Six-state clock model on the A15 lattice, with J₁, J₂ and J₃

The infinite A15 lattice has sites (0,0,0), (2,2,2) of type A and (0,2,−1), (2,−1,0), (2,1,0), (0,2,1), (−1,0,2), (1,0,2) of type B, repeated with periods (4,0,0), (0,4,0) and (0,0,4), with metric R² = x² + y² + z². Each site has an angle φ that is a multiple of 60°, and H = Σ 2J cos(φᵢ − φⱼ), counting each pair once, with couplings labelled by symmetry class.

class | R² | example | pairs per site
1 | 4 | (2,−1,0) to (2,1,0), B–B | 3/4
2 | 5 | (0,0,0) to (2,1,0), A–B | 3
3 | 6 | (2,1,0) to (0,2,1), B–B | 3

Bound the ground-state energy per site, E₀, for (J₁, J₂, J₃) = (−3, 2, 1), (3, 1, −1) and (4, −1, −1).

With spatial averages C = ⟨2cos(φᵢ − φⱼ)⟩, the energy per site is E = (3/4)J₁C₁ + 3J₂C₂ + 3J₃C₃. An inequality that holds in every state of a small cluster can be averaged over all the cluster's symmetry images. That makes it a linear constraint on these moments in any configuration, periodic or not. Below, a, b, c, … are the values on a cluster's sites, in order, and brackets give the classes of their pairs. Each step adds a constraint that the last optimum violates, and minimizes E again. The steps were picked from a wider search, with the final certificate known.

For (−3, 2, 1), E = −(9/4)C₁ + 6C₂ + 3C₃. Term by term, E ≥ −45/2 at the moments (C₁, C₂, C₃) = (2, −2, −2).
On the triangle a (0,0,0), b (2,1,0), c (0,2,1) [ab, ac in class 2; bc in 3], with [ab] for 2cos(a − b), 2[ab] + [ac] + [bc] ≥ −4 in all 6³ states, so L₁ = 4 + 3C₂ + C₃ ≥ 0. It was −4 at the last optimum; now linear programming gives E ≥ −29/2 at (2, −2/3, −2).
On the equilateral triangle a (2,1,0), b (0,2,1), c (1,0,2) [all pairs in class 3], [ab] + [ac] + [bc] ≥ −3 in all 6³ states, so L₂ = 1 + C₃ ≥ 0. It was −1; now E ≥ −27/2 at (2, −1, −1).
On the tetrahedron a (0,0,0), b (2,1,0), c (0,2,1), d (1,0,2) [ab, ac, ad in 2; bc, bd, cd in 3], 3[ab] + 3[ac] + 3[ad] + 2[bc] + 2[bd] + 2[cd] ≥ −10 in all 6⁴ states, so L₃ = 10 + 9C₂ + 6C₃ ≥ 0. It was −5; now E ≥ −71/6 at (2, −14/9, 2/3).
On the sites of L₃, 5[ab] + 5[ac] + 5[ad] + 2[bc] + 2[bd] + 2[cd] ≥ −18 in all 6⁴ states, so L₄ = 6 + 5C₂ + 2C₃ ≥ 0. It was −4/9; now E ≥ −23/2 at (2, −4/3, 1/3).
The certificate is E + 23/2 = (1/4)L₃ + (3/4)L₄ + (9/4)(2 − C₁), in which no term is negative. From above, a search of periodic cells suggests φ = 300° at (0,2,1), (0,2,3); φ = 240° at (1,0,2), (3,0,2); φ = 120° at (0,0,0), (2,2,2); otherwise φ = 0°, with periods (4,0,0), (0,4,0), (0,0,4) (8-site cell). Per cell 2cos(φᵢ − φⱼ) sums to 12 over 6, −32 over 24 and 8 over 24 pairs, which matches the optimum, so E₀ = −23/2.
Relative to the ordering energy (a uniformly random configuration’s energy minus this one’s), 23/2, the gap went 96%, 26%, 17%, 2.9%, 0, and dropping one constraint reopens it to 7.0% (L₃) or 2.9% (L₄). For general couplings the multipliers are (5J₃ − 2J₂)/4 on L₃, (6J₂ − 9J₃)/4 on L₄ and −3J₁/4 on (2 − C₁). Varying J₃ alone, the proof holds for 4/5 ≤ J₃ ≤ 4/3. Below 4/5 the structure is beaten by φ = 180° on type A and φ = 0° on type B, with moments (2, −2, 2). Above 4/3 it is beaten by φ = 240° at (2,1,0), (2,3,0); φ = 180° at (0,0,0), (2,2,2); φ = 60° at (0,2,1), (0,2,3); otherwise φ = 0°, with periods (4,0,0), (0,4,0), (0,0,4) (8-site cell), with moments (2, −2/3, −2/3).

For (3, 1, −1), E = (9/4)C₁ + 3C₂ − 3C₃. With L₁ to L₄, E ≥ −33/2 at (−2, −2, 2).
On (2,−1,0), (0,0,0), (2,1,0) [ac in 1; ab, bc in 2], [ab] + 2[ac] + [bc] ≥ −4 in all 6³ states, so L₅ = 2 + C₁ + C₂ ≥ 0. It was −2; now E ≥ −12 at (0, −2, 2).
On (2,−1,0), (2,1,0), (1,0,2) [ab in 1; ac, bc in 3], 2[ab] − 3[ac] − 3[bc] ≥ −8 in all 6³ states, so L₆ = 4 + C₁ − 3C₃ ≥ 0. It was −2; now E ≥ −123/13 at (−4/13, −22/13, 16/13).
On the sites of L₅, 3[ab] + 2[ac] + 3[bc] ≥ −8 in all 6³ states, so L₇ = 4 + C₁ + 3C₂ ≥ 0. It was −18/13; now E ≥ −33/4 at (−1, −1, 1).
On the tetrahedron a (2,−1,0), b (2,1,0), c (1,0,2), d (3,0,2) [ab, cd in 1; ac, ad, bc, bd in 3], [ab] − [ac] − [ad] − [bc] − [bd] + [cd] ≥ −4 in all 6⁴ states, so L₈ = 2 + C₁ − 2C₃ ≥ 0. It was −1; now E ≥ −15/2 at (2, −2, 2).
The certificate is E + 15/2 = (3/4)L₇ + (3/2)L₈ + (3/4)(2 + C₂). Take φ = 180° on type A and φ = 0° on type B. Per cell 2cos(φᵢ − φⱼ) sums to 12 over 6, −48 over 24 and 48 over 24 pairs, which matches the optimum, so E₀ = −15/2.
Relative to the ordering energy, 15/2, the gap went 120%, 60%, 26%, 10%, 0, and dropping one constraint reopens it to 5.0% (L₇) or 10% (L₈). For general couplings the multipliers are (3J₁ + 6J₃)/4 on L₇, −3J₃/2 on L₈ and (12J₂ − 9J₁ − 18J₃)/4 on (2 + C₂). Varying J₃ alone, the proof holds for −3/2 ≤ J₃ ≤ −5/6. Above −5/6 the structure is beaten by φ = 240° where x − y − z ≡ 0, 2 mod 4; φ = 120° for 3; otherwise φ = 0° (8-site cell), with moments (−1, −1, 1/2).

For (4, −1, −1), E = 3C₁ − 3C₂ − 3C₃. With L₁ to L₈, E ≥ −12 at (−2, 2, 0).
On the sites of L₅, −[ab] + 2[ac] − [bc] ≥ −4 in all 6³ states, so L₉ = 2 + C₁ − C₂ ≥ 0. It was −2; now E ≥ −9 at (0, 2, 1).
On the sites of L₅, −3[ab] + 2[ac] − 3[bc] ≥ −8 in all 6³ states, so L₁₀ = 4 + C₁ − 3C₂ ≥ 0. It was −2; now E ≥ −15/2 at (−1, 1, 1/2).
The certificate is E + 15/2 = (3/2)L₈ + (3/4)L₉ + (3/4)L₁₀. Take φ = 180° where x + y − z ≡ 0, 2 mod 4; φ = 240° for 1; otherwise φ = 120° (8-site cell). Per cell 2cos(φᵢ − φⱼ) sums to −6 over 6, 24 over 24 and 12 over 24 pairs, which matches the optimum, so E₀ = −15/2.
Relative to the ordering energy, 15/2, the gap went 60%, 20%, 0, and dropping one constraint reopens it to 20% (L₈), 6.7% (L₉) or 20% (L₁₀). As C₃ = 1/2 − (1/2)L₈ + (3/4)L₉ − (1/4)L₁₀, any configuration within ε of E₀ has 1/2 − (1/3)ε ≤ C₃ ≤ 1/2 + ε.

The searches whose results were kept took 0.2 s.